Which occupied and virtual blocks of T1 and T2 matter: 8 electrons in 8 orbitals of 1,3-pentadiene with its C2–C3–C4–C5 dihedral at 135°

1,3-pentadiene (C₅H₈, SMILES C=C/C=C/C, with its heavy atoms numbered from the left), turned about its C3–C4 bond so that the dihedral C2–C3–C4–C5 is 135° (from 180°). Bond lengths in Å: C1–C2, C3–C4 1.33; C4–H10 1.08. We keep 8 electrons in 8 localized RHF/6-31G orbitals, and freeze the other 30. Filled in the mean field: 1 = σ(C1–C2), 2 = σ(C4–H10), 3 = π(C3–C4), 4 = π(C1–C2). Empty: 5 = π*(C1–C2), 6 = π*(C3–C4), 7 = σ*(C4–H10), 8 = σ*(C1–C2).

H = Σ h_pq E_pq + ½ Σ (pq|rs)(E_pq E_rs − δ_qr E_ps), where E_pq = a_p†a_q + b_p†b_q, and a and b annihilate up and down electrons. Our bounds are for this finite model, defined by these rounded integrals, with h_pq = h_qp, (pq|rs) = (qp|rs) = (rs|pq) and all others zero. Repulsion integrals under 8 were replaced by their mean field. All energies are in millihartree.
h11 = −3348, h22 = −2727, h33 = −2397, h44 = −2524, h55 = −2298, h66 = −2154, h77 = −1824, h88 = −2045, h12 = 2, h13 = 3, h18 = 92, h23 = −38, h24 = 1, h26 = 10, h27 = −172, h28 = 8, h34 = −75, h35 = 41, h36 = 35, h45 = 151, h46 = 6, h56 = 69, h57 = −12, h58 = 6, h67 = −67, h68 = −4, h78 = 1
(11|11) = 759, (11|22) = 161, (11|33) = 222, (11|44) = 505, (11|55) = 514, (11|66) = 227, (11|77) = 160, (11|88) = 682, (22|22) = 688, (22|33) = 363, (22|44) = 166, (22|55) = 174, (22|66) = 398, (22|77) = 643, (22|88) = 166, (33|33) = 439, (33|44) = 221, (33|55) = 236, (33|66) = 454, (33|77) = 363, (33|88) = 226, (44|44) = 439, (44|55) = 453, (44|66) = 224, (44|77) = 164, (44|88) = 488, (55|55) = 491, (55|66) = 238, (55|77) = 172, (55|88) = 520, (66|66) = 493, (66|77) = 399, (66|88) = 230, (77|77) = 649, (77|88) = 164, (88|88) = 666
(14|14) = 61, (15|15) = 24, (18|18) = 145, (23|23) = 18, (26|26) = 25, (27|27) = 160, (34|34) = 9, (35|35) = 16, (36|36) = 132, (37|37) = 12, (45|45) = 133, (46|46) = 15, (48|48) = 26, (56|56) = 12, (58|58) = 41, (67|67) = 19
(11|27) = 10, (11|34) = 14, (11|35) = −47, (11|36) = 43, (11|46) = −53, (22|18) = −19, (22|26) = −10, (22|28) = −8, (22|34) = −16, (22|35) = 33, (22|36) = −109, (22|45) = −33, (22|46) = 39, (22|56) = −11, (33|18) = −27, (33|27) = 71, (33|35) = 40, (33|45) = −42, (33|46) = 37, (33|56) = 15, (44|27) = 11, (44|34) = 12, (44|35) = −39, (44|36) = 38, (44|46) = −39, (55|18) = −10, (55|27) = 12, (55|34) = 15, (55|35) = −42, (55|36) = 42, (55|45) = −12, (55|46) = −41, (55|56) = 8, (66|18) = −27, (66|27) = 89, (66|35) = 44, (66|45) = −41, (66|46) = 42, (66|56) = 15, (77|18) = −18, (77|26) = −8, (77|34) = −16, (77|35) = 34, (77|36) = −107, (77|45) = −32, (77|46) = 39, (77|56) = −10, (88|27) = 10, (88|34) = 14, (88|35) = −47, (88|36) = 42, (88|46) = −50
(14|16) = −12, (14|58) = 45, (15|48) = 25, (16|58) = −9, (18|34) = −18, (18|45) = 106, (18|56) = −22, (23|26) = −20, (23|37) = 12, (23|67) = −15, (26|37) = −14, (26|67) = 19, (27|35) = 12, (27|36) = −37, (27|46) = 12, (34|36) = 23, (34|45) = −23, (34|56) = 8, (35|46) = 13, (36|46) = −9, (36|56) = 27, (37|67) = −14, (45|46) = −9, (45|56) = −26

We want the energy E of the lowest singlet to within 1.5, using only some blocks of the three-index conditions. A block takes each factor from one class of the mean field's orbitals: occupied (o), {1,2,3,4}; virtual (v), {5,6,7,8}. The variational 2-RDM (two-electron reduced density matrix) lower bound, or bootstrap, is a semidefinite program. Its unknowns are the one- and two-body moments (expectation values), and it minimizes ⟨H⟩ under conditions that the true state meets. The moments that it finds, the minimizer, need not be those of any state. They can be taken real, and averaged over spin rotations. We start with the sum rules ⟨N⟩ = 8, ⟨E_pq N⟩ = 8⟨E_pq⟩ and ⟨S²⟩ = 0, and with ⟨O†O⟩ ≥ 0 for every O that removes two electrons (the P condition), adds two (Q) or moves one (G). At each step we try further conditions, shortlist them, and from that list keep the cheapest that meets the target, or else the cheapest that gains at least nine tenths as much as the best. A new block can be a matrix of its own, or share one with other blocks, which adds the entries between them. If it joins the last matrix that we kept, we count only the rise in cost.

For orbital 1, say, α1 = a1†a1, β1 = b1†b1, α1′ = 1 − α1, n1 = E11, m1 = 2 − n1, S1 is its spin, and z1 and d1 project on zero and double occupation. A configuration lists the number of electrons in each orbital. The upper bound comes from a truncated configuration-interaction (CI) trial state, here multireference CISD (up to two electrons moved from 22220000, 22020200 or 22202000), at −13386.20. Its main configurations, with their weights rounded down, are 22220000 90.4%, 22020200 3.5%, 22202000 2.8%, 12211001 0.70%, 20220020 0.69%, 22111100 0.37%. We build several such states with the help of full CI, which is affordable here, and pick one with a small error. Full CI also guides the search, by showing how much is left to gain. Numbers are computed in floating point unless they are called proved. Proved bounds are rounded outwards. Unproved energies and gains can be off by 1 in their last digit, as we round them so that they add up. Working uses the printed numbers, an expectation value given without working uses the unrounded moments, and a 0 may be a small number rounded.

Step 1. P, Q and G give −13393.91, which leaves a gap of 7.71. We show a few of the moments, rounded, in units of 10⁻⁴. We mostly pick ones that differ a lot from the trial state's, or that a test below depends on.
moment | meaning | trial state | minimizer
d8 | σ*(C1–C2) doubly occupied | 29 | 40
m1n8 | holes in σ(C1–C2) times electrons in σ*(C1–C2) | 182 | 226
m2n8 | holes in σ(C4–H10) times electrons in σ*(C1–C2) | 0 | 250
n5n8 | electrons in π*(C1–C2) times electrons in σ*(C1–C2) | 82 | 133
n7n8 | electrons in σ*(C4–H10) times electrons in σ*(C1–C2) | 0 | 250
S5·S8 | spin correlation of π*(C1–C2) and σ*(C1–C2) | −33 | −54
E51E84 | electrons from σ(C1–C2) to π*(C1–C2) and from π(C1–C2) to σ*(C1–C2) | 104 | −121
Against the trial state, the minimizer changes the terms of H that move no electrons by +12.4. Among the others, it saves most on moving two electrons from σ(C1–C2) and π(C1–C2) to π*(C1–C2) and σ*(C1–C2) (−3.8), then a pair from σ(C4–H10) to σ*(C4–H10) (−2.3), then two electrons from π(C3–C4) and π(C1–C2) to π*(C1–C2) and π*(C3–C4) (−2.0).
With K = n5 + n6 + n7 + n8 electrons excited, ⟨K(K − 1)⟩/⟨K⟩ would be 1 for double excitations alone. It is 1.09 in the trial state and 1.87 in the minimizer, whose excitations come in larger bunches.

To find the numbered tests, we scan thousands of simple three-index inequalities at the minimizer, and pick a few that it breaks, favouring short ones with a large estimated gain.

Erdahl's T2 condition is ⟨O†O + OO†⟩ ≥ 0 for any sum O of products of a creator followed by two annihilators. The three-body terms cancel.
(1) This tests a diagonal element of T2 on σ(C1–C2), π*(C1–C2) and σ*(C1–C2), with u = E51a8, writing (u,v) for ⟨u†v + vu†⟩.
(u,u) = ⟨n8 + ½ m1n5 − ½ m1n8 − ½ n5n8 − 2 S1·S5⟩ = 148 + ½(131) − ½(226) − ½(133) − 2(27) = −20, which is impossible. The trial state gives 6.2.

(2) This tests the spins and occupations of σ(C1–C2), π*(C1–C2) and σ*(C1–C2) with the T2 operators u = b8†a5a8 and v = b1†a1a5.
(u,u) = ⟨α5α8β8′ + α5′α8′β8⟩ = ⟨½ n8 − d8 + ⅔ S5·S8⟩ = ½(148) − 40 + ⅔(−54) = −2, which is already impossible
(v,v) = ⟨α1β1′α5 + α1′β1α5′⟩ = ⟨½ m1 − z1 + ⅔ S1·S5⟩ = ½(150) − 38 + ⅔(27) = 55
(u,v) = ⟨a1†b8†b1a8⟩ = ⟨−⅔ S1·S8⟩ = −⅔(−44) ≈ 29.3
For O = 2u − v, (O,O) = 4(−2) + 55 − 4(29.3) ≈ −70, which is impossible. The trial state gives 1.4.

T1 is like T2, but for products of three annihilators.
A condition's cost is its number of Lagrange multipliers: one for an equation or inequality, and r(r + 1)/2 for each spin block with r rows, which makes 6304 for P, Q and G. Its least eigenvalue is that of its matrix at the current minimizer, in the moments' units, with a row for each distinct product of operators. Its gain is the rise in the bound when we add it and solve again.
condition | cost | least eigenvalue | gain
T1 on ooo | 220 | 9088 | 0.00
T1 on oov | 2380 | −41 | 2.23
T1 on ovv | 2380 | −40 | 1.83
T1 on vvv | 220 | 9089 | 0.00
T2 on o†oo | 2380 | −17 | 0.10
T2 on o†ov | 10336 | −48 | 2.24
T2 on o†vv | 2380 | 9055 | 0.00
T2 on v†oo | 2380 | 9060 | 0.00
T2 on v†ov | 10336 | −46 | 2.11
T2 on v†vv | 2380 | −26 | 0.10
We keep T1 on oov, and the gap falls to 5.48.

Step 2.
moment | meaning | trial state | minimizer
z1 | σ(C1–C2) empty | 28 | 43
m1m2 | holes in σ(C1–C2) times holes in σ(C4–H10) | 0 | 156
m1n5 | holes in σ(C1–C2) times electrons in π*(C1–C2) | 86 | 141
m1n7 | holes in σ(C1–C2) times electrons in σ*(C4–H10) | 0 | 159
E51E84 | electrons from σ(C1–C2) to π*(C1–C2) and from π(C1–C2) to σ*(C1–C2) | 104 | −73
⟨K(K − 1)⟩/⟨K⟩ is 1.68, against 1.09 in the trial state.

(3) This tests the spins and occupations of σ(C1–C2), π(C1–C2) and σ*(C1–C2) with the T2 operators u = b1†a1a4 and v = b8†a4a8.
(u,u) = ⟨α1β1′α4 + α1′β1α4′⟩ = ⟨½ m1 − z1 + ⅔ S1·S4⟩ = ½(148) − 43 + ⅔(−43) ≈ 2.3
(v,v) = ⟨α4α8β8′ + α4′α8′β8⟩ = ⟨½ n8 − d8 + ⅔ S4·S8⟩ = ½(140) − 35 + ⅔(21) = 49
(u,v) = ⟨a1†b8†b1a8⟩ = ⟨−⅔ S1·S8⟩ = −⅔(−42) = 28
For O = 2u − v, (O,O) = 4(2.3) + 49 − 4(28) ≈ −54, which is impossible. The trial state gives 1.3.

(4) This tests the spins and occupations of σ(C1–C2), π*(C1–C2) and σ*(C1–C2) with the T1 operators u = b1a5a8 and v = a1a5b8.
(u,u) = ⟨β1α5α8 + β1′α5′α8′⟩ = ⟨½ m1 − ¼ m1n5 − ¼ m1n8 + ¼ n5n8 − ⅓ S1·S5 − ⅓ S1·S8 + ⅓ S5·S8⟩ = ½(148) − ¼(141) − ¼(221) + ¼(112) − ⅓(31) − ⅓(−42) + ⅓(−48) ≈ −0.8, which is already impossible
(v,v) = ⟨α1α5β8 + α1′α5′β8′⟩ = ⟨½ m1 − ¼ m1n5 − ¼ m1n8 + ¼ n5n8 + ⅓ S1·S5 − ⅓ S1·S8 − ⅓ S5·S8⟩ = ½(148) − ¼(141) − ¼(221) + ¼(112) + ⅓(31) − ⅓(−42) − ⅓(−48) ≈ 52
(u,v) = ⟨−a1†b8†b1a8⟩ = ⟨⅔ S1·S8⟩ = ⅔(−42) = −28
For O = 2u + v, (O,O) = 4(−0.8) + 52 + 4(−28) ≈ −63, which is impossible. The trial state gives 1.1.

From here on we list a block on its own only if its least eigenvalue is negative, and among the six lowest for single blocks. We try only a few shared matrices: up to five that add a block to the last matrix that we kept and, from step 3, up to two that pair new blocks of the other type, T1 or T2. Where there are more to choose from, we compare their least eigenvalues, and favour low ones. We solve with 12 conditions, and list 8.
condition | cost | least eigenvalue | gain
T1 on ovv | 2380 | −21 | 0.92
T2 on o†oo | 2380 | −7.4 | 0.14
T2 on o†ov | 10336 | −23 | 1.18
T2 on v†ov | 10336 | −20 | 0.76
T2 on v†vv | 2380 | −8.6 | 0.04
T1 on oov and ooo in one matrix | 1596 | −0.89 | 0.03
T1 on oov and ovv in one matrix | 7052 | −38 | 2.05
T1 on oov and vvv in one matrix | 1596 | −20 | 0.67
We keep T1 on oov and ovv in one matrix, and the gap falls to 3.43.

Step 3. The unit is now 10⁻⁵.
moment | meaning | trial state | minimizer
m1m2 | holes in σ(C1–C2) times holes in σ(C4–H10) | 0 | 1843
m1m4 | holes in σ(C1–C2) times holes in π(C1–C2) | 817 | 1031
m2n8 | holes in σ(C4–H10) times electrons in σ*(C1–C2) | 0 | 1886
n7n8 | electrons in σ*(C4–H10) times electrons in σ*(C1–C2) | 0 | 1805
E81E54 | electrons from σ(C1–C2) to σ*(C1–C2) and from π(C1–C2) to π*(C1–C2) | −15065 | −15928
⟨K(K − 1)⟩/⟨K⟩ is 1.59, against 1.09 in the trial state.

(5) This tests the amplitude for moving two electrons from π(C1–C2) and π*(C1–C2) to σ(C1–C2) and σ*(C1–C2) with the T2 operators u = b4†a1a8 and v = b1†a1a5.
(u,u) = ⟨α1β4′α8 + α1′β4α8′⟩ = ⟨½ m1 − ¼ m1m4 − ¼ m1n8 + ¼ m4n8 + ⅓ S1·S4 + ⅓ S1·S8 + ⅓ S4·S8⟩ = ½(1431) − ¼(1031) − ¼(2032) + ¼(1024) + ⅓(−347) + ⅓(−446) + ⅓(192) ≈ 5.4
(v,v) = ⟨α1β1′α5 + α1′β1α5′⟩ = ⟨½ m1 − z1 + ⅔ S1·S5⟩ = ½(1431) − 330 + ⅔(195) = 515.5
(u,v) = ⟨−a8†b1†b4a5⟩ = ⟨−⅓ E14E85 − ⅙ E84E15⟩ = −⅓(−256) − ⅙(−13) = 87.5
For O = 6u − v, (O,O) = 36(5.4) + 515.5 − 12(87.5) ≈ −340, which is impossible. The trial state gives 105.

(6) This tests the amplitude for moving a pair from σ(C4–H10) to σ*(C4–H10) with the T2 operators u = E87a7 and v = E82a2.
(u,u) = ⟨½ n8 + d7 − ½ n7n8⟩ = ½(1415) + 818 − ½(1805) = 623
(v,v) = ⟨1 − m2 − ½ n8 + z2 + ½ m2n8⟩ = 100000 − 2031 − ½(1415) + 871 + ½(1886) = 99075.5
(u,v) = ⟨½ E72²⟩ = ½(−17832) = −8916
For O = 11u + v, (O,O) = 121(623) + 99075.5 + 22(−8916) = −21693.5, which is impossible. The trial state gives 81451.

We solve with 12 conditions, and list 6.
condition | cost | least eigenvalue | gain
T2 on o†ov | 10336 | −45 | 0.11
T2 on v†ov | 10336 | −86 | 0.08
T1 on oov, ovv and ooo in one matrix | 2972 | −233 | 1.10
T1 on oov, ovv and vvv in one matrix | 2972 | −241 | 1.08
T2 on o†vv and v†ov in one matrix | 22444 | −548 | 0.89
T2 on o†ov and v†oo in one matrix | 22444 | −414 | 0.79
The last addition has cut the gain of T2 on o†ov from 1.18 to 0.11. We keep T1 on oov, ovv and ooo in one matrix, and the gap falls to 2.33.

Step 4.
moment | meaning | trial state | minimizer
m1n8 | holes in σ(C1–C2) times electrons in σ*(C1–C2) | 1823 | 2002
m2n8 | holes in σ(C4–H10) times electrons in σ*(C1–C2) | 0 | 1453
n5n8 | electrons in π*(C1–C2) times electrons in σ*(C1–C2) | 816 | 961
n7n8 | electrons in σ*(C4–H10) times electrons in σ*(C1–C2) | 0 | 1399
E81E54 | electrons from σ(C1–C2) to σ*(C1–C2) and from π(C1–C2) to π*(C1–C2) | −15065 | −15981
Against the trial state, the minimizer changes the terms of H that move no electrons by +5.83. Among the others, it saves most on moving two electrons from σ(C1–C2) and π(C1–C2) to π*(C1–C2) and σ*(C1–C2) (−2.07), then a pair from σ(C4–H10) to σ*(C4–H10) (−1.25), then a pair from σ(C1–C2) to σ*(C1–C2) (−0.77).
⟨K(K − 1)⟩/⟨K⟩ is 1.50, against 1.09 in the trial state.

(7) This tests the amplitude for moving two electrons from π(C1–C2) and π*(C1–C2) to σ(C1–C2) and σ*(C1–C2) with the T2 operators u = b5†a1a8 and v = b8†a4a8.
(u,u) = ⟨α1β5′α8 + α1′β5α8′⟩ = ⟨½ n8 + ¼ m1n5 − ¼ m1n8 − ¼ n5n8 + ⅓ S1·S5 + ⅓ S1·S8 + ⅓ S5·S8⟩ = ½(1417) + ¼(969) − ¼(2002) − ¼(961) + ⅓(202) + ⅓(−449) + ⅓(−371) = 4
(v,v) = ⟨α4α8β8′ + α4′α8′β8⟩ = ⟨½ n8 − d8 + ⅔ S4·S8⟩ = ½(1417) − 307 + ⅔(196) ≈ 532
(u,v) = ⟨−a1†b8†b5a4⟩ = ⟨−⅓ E14E85 − ⅙ E84E15⟩ = −⅓(−271) − ⅙(−12) ≈ 92
For O = 5u − v, (O,O) = 25(4) + 532 − 10(92) = −288, which is impossible. The trial state gives 38.

We solve with 10 conditions, and list 5.
condition | cost | least eigenvalue | gain
T2 on o†ov | 10336 | −6.1 | 0.00
T2 on v†ov | 10336 | −35 | 0.06
T1 on oov, ovv, ooo and vvv in one matrix | 3388 | −61 | 0.33
T2 on o†vv and v†ov in one matrix | 22444 | −345 | 0.22
T2 on o†ov and v†oo in one matrix | 22444 | −175 | 0.14
We keep T1 on oov, ovv, ooo and vvv in one matrix, and the gap falls to 2.00.

Step 5. The unit is now 10⁻⁴.
moment | meaning | trial state | minimizer
m1m2 | holes in σ(C1–C2) times holes in σ(C4–H10) | 0 | 151
m1n7 | holes in σ(C1–C2) times electrons in σ*(C4–H10) | 0 | 138
m2n8 | holes in σ(C4–H10) times electrons in σ*(C1–C2) | 0 | 137
E72² | a pair from σ(C4–H10) to σ*(C4–H10) | −1704 | −1780
E81E54 | electrons from σ(C1–C2) to σ*(C1–C2) and from π(C1–C2) to π*(C1–C2) | −1507 | −1594
⟨K(K − 1)⟩/⟨K⟩ is 1.40, against 1.09 in the trial state.

We solve with 8 conditions, and list 4.
condition | cost | least eigenvalue | gain
T2 on o†ov | 10336 | −0.89 | 0.02
T2 on v†ov | 10336 | −2.4 | 0.03
T2 on o†vv and v†ov in one matrix | 22444 | −27 | 0.16
T2 on o†ov and v†oo in one matrix | 22444 | −23 | 0.12
We keep T2 on o†vv and v†ov in one matrix, and the gap falls to 1.84.

Step 6.
moment | meaning | trial state | minimizer
m1m2 | holes in σ(C1–C2) times holes in σ(C4–H10) | 0 | 61
m2n5 | holes in σ(C4–H10) times electrons in π*(C1–C2) | 13 | 74
n5n7 | electrons in π*(C1–C2) times electrons in σ*(C4–H10) | 13 | 70
E72² | a pair from σ(C4–H10) to σ*(C4–H10) | −1704 | −1776
E81E54 | electrons from σ(C1–C2) to σ*(C1–C2) and from π(C1–C2) to π*(C1–C2) | −1507 | −1596

We solve with 8 conditions, and list 5.
condition | cost | least eigenvalue | gain
T2 on o†ov | 10336 | −0.57 | 0.00
T2 on o†vv, v†ov and o†oo in one matrix | 16780 | −10 | 0.17
T2 on o†vv, v†ov and o†ov in one matrix | 40544 | −3.5 | 0.07
T2 on o†vv, v†ov and v†oo in one matrix | 16780 | −0.62 | 0.02
T2 on o†vv, v†ov and v†vv in one matrix | 16780 | −0.83 | 0.03
We keep T2 on o†vv, v†ov and o†oo in one matrix, and the gap falls to 1.67.

Step 7.
moment | meaning | trial state | minimizer
m4 | holes in π(C1–C2) | 792 | 822
n6 | electrons in π*(C3–C4) | 875 | 908
m4n6 | holes in π(C1–C2) times electrons in π*(C3–C4) | 170 | 211
E72² | a pair from σ(C4–H10) to σ*(C4–H10) | −1704 | −1776
E81E54 | electrons from σ(C1–C2) to σ*(C1–C2) and from π(C1–C2) to π*(C1–C2) | −1507 | −1575
Against the trial state, the minimizer changes the terms of H that move no electrons by +4.69. Among the others, it saves most on moving two electrons from σ(C1–C2) and π(C1–C2) to π*(C1–C2) and σ*(C1–C2) (−1.46), then a pair from σ(C4–H10) to σ*(C4–H10) (−1.15), then a pair from σ(C1–C2) to σ*(C1–C2) (−0.60).

We solve with 6 conditions, and list 3.
condition | cost | least eigenvalue | gain
T2 on o†vv, v†ov, o†oo and o†ov in one matrix | 50272 | −5.9 | 0.29
T2 on o†vv, v†ov, o†oo and v†oo in one matrix | 21452 | −0.80 | 0.03
T2 on o†vv, v†ov, o†oo and v†vv in one matrix | 21452 | −1.4 | 0.13
We keep T2 on o†vv, v†ov, o†oo and o†ov in one matrix, and the gap falls to 1.38.

T2′ extends T2 by letting each of its two squares add its own single annihilators, on any of the same orbitals, to O.
These seven additions cost 105288, and meet the target. Leaving out each matrix in turn would lose 0.24 and 0.62. For comparison, P, Q and G would leave 2.00 with all of T1 at a cost of 15792, or 0.97 with all of T2′ at a cost of 164856.

For the conditions that we kept, the Lagrange multipliers write H as a constant plus terms with nonnegative expectation values (a sum-of-squares certificate, too long to print). Rounding them and the trial state, checking in exact arithmetic and rounding the result outwards proves −13387.58 ≤ E ≤ −13386.19.
Evaluating the certificate in the trial state shows where the remaining gap is, rounded so as to add up: 0.13 in P, 0.05 in Q, 0.58 in G, 0.15 in T1 on oov, ovv, ooo and vvv in one matrix and 0.47 in T2 on o†vv, v†ov, o†oo and o†ov in one matrix. Full CI gives −13387.06, so 0.86 of the gap is the trial state's own error.